Certifying the spin gap of a ring of 7 sites in the Hubbard model

The seven sites have one orbital each, and the seven bonds are 1–2–…–7 and 1–7. The Hamiltonian is H = −t Σ hᵢⱼ + U Σ nᵢ↑nᵢ↓, where hᵢⱼ = Σσ (c†ᵢσ cⱼσ + h.c.) hops along a bond. Here t = 1 and U = 4, so energies are in units of t.

For nine electrons in this finite lattice model, E(S) is the lowest energy with total spin S. Which spin lies lowest, and by how much?

Bounds are rounded outwards (lower ones down, upper ones up). Gaps and percentages come from the rounded numbers.

The one-electron levels are −2, −1.247 (twice), 0.445 (twice) and 1.802 (twice), so nine free electrons leave an open shell, with three in the two orbitals at 0.445.

S | multiplets | free electrons | E(S) ≤ (numerical eigenvector)
1/2 | 490 | −7.65 | 2.527
3/2 | 224 | −6.30 | 3.167
5/2 | 21 | −3.25 | 4.754

The trial states suggest Δ = E(3/2) − E(1/2) ≈ 0.640, but a positive lower bound on Δ needs a lower bound on E(3/2) above 2.527. We minimize ⟨H⟩ over moments for which ⟨A†B⟩ is a positive semidefinite matrix, and verify the dual solution in interval arithmetic. The sector enters as ⟨A†Z⟩ = 0 for Z = Σnᵢ − 9 and the total Sᶻ − S and S⁺, which annihilate a multiplet's top state. Operators that lead to an impossible sector are set to annihilate the state. Moments are averaged over the 14 permutations of the sites that preserve H. Rung 0 draws A and B from 1, cᵢσ, nᵢ, nᵢ↑nᵢ↓, cᵢ↑cᵢ↓ and the spins Sᵢ, and each later rung adds a family, all together with adjoints, spin-rotated images and i ↔ j.

rung | added | moments | seconds | E(1/2) ≥ | E(3/2) ≥ | Δ ≥ | Δ ≤
0 | – | 33 and 33 | 0.07 | 0.347 | 1.704 | −0.823 | 2.820
1 | nᵢ↓cᵢ↑ on the 7 sites | 45 and 45 | 0.09 | 1.624 | 2.533 | 0.006 | 1.543
2 | Sᶻᵢcⱼ↑ + S⁻ᵢcⱼ↓ on the 7 bonds | 84 and 84 | 0.2 | 2.137 | 2.861 | 0.334 | 1.030
3 | Sᶻᵢcₖ↑ + S⁻ᵢcₖ↓ on the 7 pairs i, k two bonds apart | 147 and 147 | 0.4 | 2.231 | 2.896 | 0.369 | 0.936
4 | nᵢcⱼ↑ on the 7 bonds | 217 and 217 | 0.8 | 2.259 | 3.033 | 0.506 | 0.908
5 | c†ⱼ↓cᵢ↑cᵢ↓ on the 7 bonds | 301 and 301 | 1.2 | 2.286 | 3.066 | 0.539 | 0.881
6 | c†ᵢσ cⱼσ′ and cᵢσ cⱼσ′ on the 7 bonds | 346 and 346 | 1.1 | 2.293 | 3.068 | 0.541 | 0.874
7 | the spin-½ parts of c†cc, one factor per site, on the 7 connected triples | 661 and 661 | 4.7 | 2.384 | 3.113 | 0.586 | 0.783

Rung 1 is the first to prove Δ > 0, and the last bracket is 31% as wide as the expected gap. For the other spins, a certified diagonalization gives E(5/2) ≥ 4.753. So the ground state is a doublet, and these bounds put every other spin at least 0.586 higher. Here the sectors are small enough for verified Cholesky factorizations of H − E. With the numerical eigenvectors they give 2.5260 ≤ E(1/2) ≤ 2.5261 and 3.1660 ≤ E(3/2) ≤ 3.1661, so 0.6399 ≤ Δ ≤ 0.6401. The differences of each rung's two lower bounds, 0.909, 0.724, 0.665, 0.774, 0.780, 0.775 and 0.729 from rung 1 on, are only estimates. At rung 7, a rotation-invariant mixture with only ⟨S²⟩ ≥ 15/4 has 314 moments and gives E(3/2) ≥ 2.534, a loss of 0.579. Keeping Sᶻ = 3/2 but dropping the condition on S⁺ gives 3.113, with no loss at these digits.

Some uncertified moments at rung 7, beside the symmetry-averaged trial states', are:

moment | S = 1/2, optimum | S = 1/2, trial | S = 3/2, optimum | S = 3/2, trial
⟨Sᶻ₁⟩ | 0.071 | 0.071 | 0.214 | 0.214
⟨h₁₂⟩ | 0.957 | 0.960 | 0.805 | 0.807
electrons per orbital at −2.000 | 1.908 | 1.921 | 1.966 | 1.955
electrons per orbital at −1.247 | 1.944 | 1.920 | 1.887 | 1.904
electrons per orbital at 0.445 | 1.403 | 1.446 | 1.057 | 1.038
electrons per orbital at 1.802 | 0.199 | 0.173 | 0.573 | 0.580

For other values of U the first rungs give these lower bounds on Δ.

U | E(1/2) ≤ | E(3/2) ≤ | difference | rung 1 | rung 2 | rung 3 | rung 4 | rung 5 | rung 6 | rung 7
−8 | −35.458 | −28.951 | 6.507 | 5.835 | 5.946 | 6.031 | 6.250 | 6.334 | 6.339 | 6.427
−2 | −13.758 | −11.641 | 2.117 | 1.892 | 1.916 | 1.939 | 2.028 | 2.074 | 2.078 | 2.102
1 | −4.887 | −3.781 | 1.106 | 0.992 | 1.040 | 1.051 | 1.077 | 1.093 | 1.095 | 1.102
2 | −2.289 | −1.376 | 0.913 | 0.602 | 0.745 | 0.769 | 0.840 | 0.870 | 0.873 | 0.896
8 | 11.328 | 11.679 | 0.351 | −0.574 | −0.074 | −0.021 | 0.176 | 0.204 | 0.206 | 0.257
16 | 27.885 | 28.022 | 0.137 | −0.938 | −0.368 | −0.290 | −0.064 | −0.039 | −0.033 | 0.021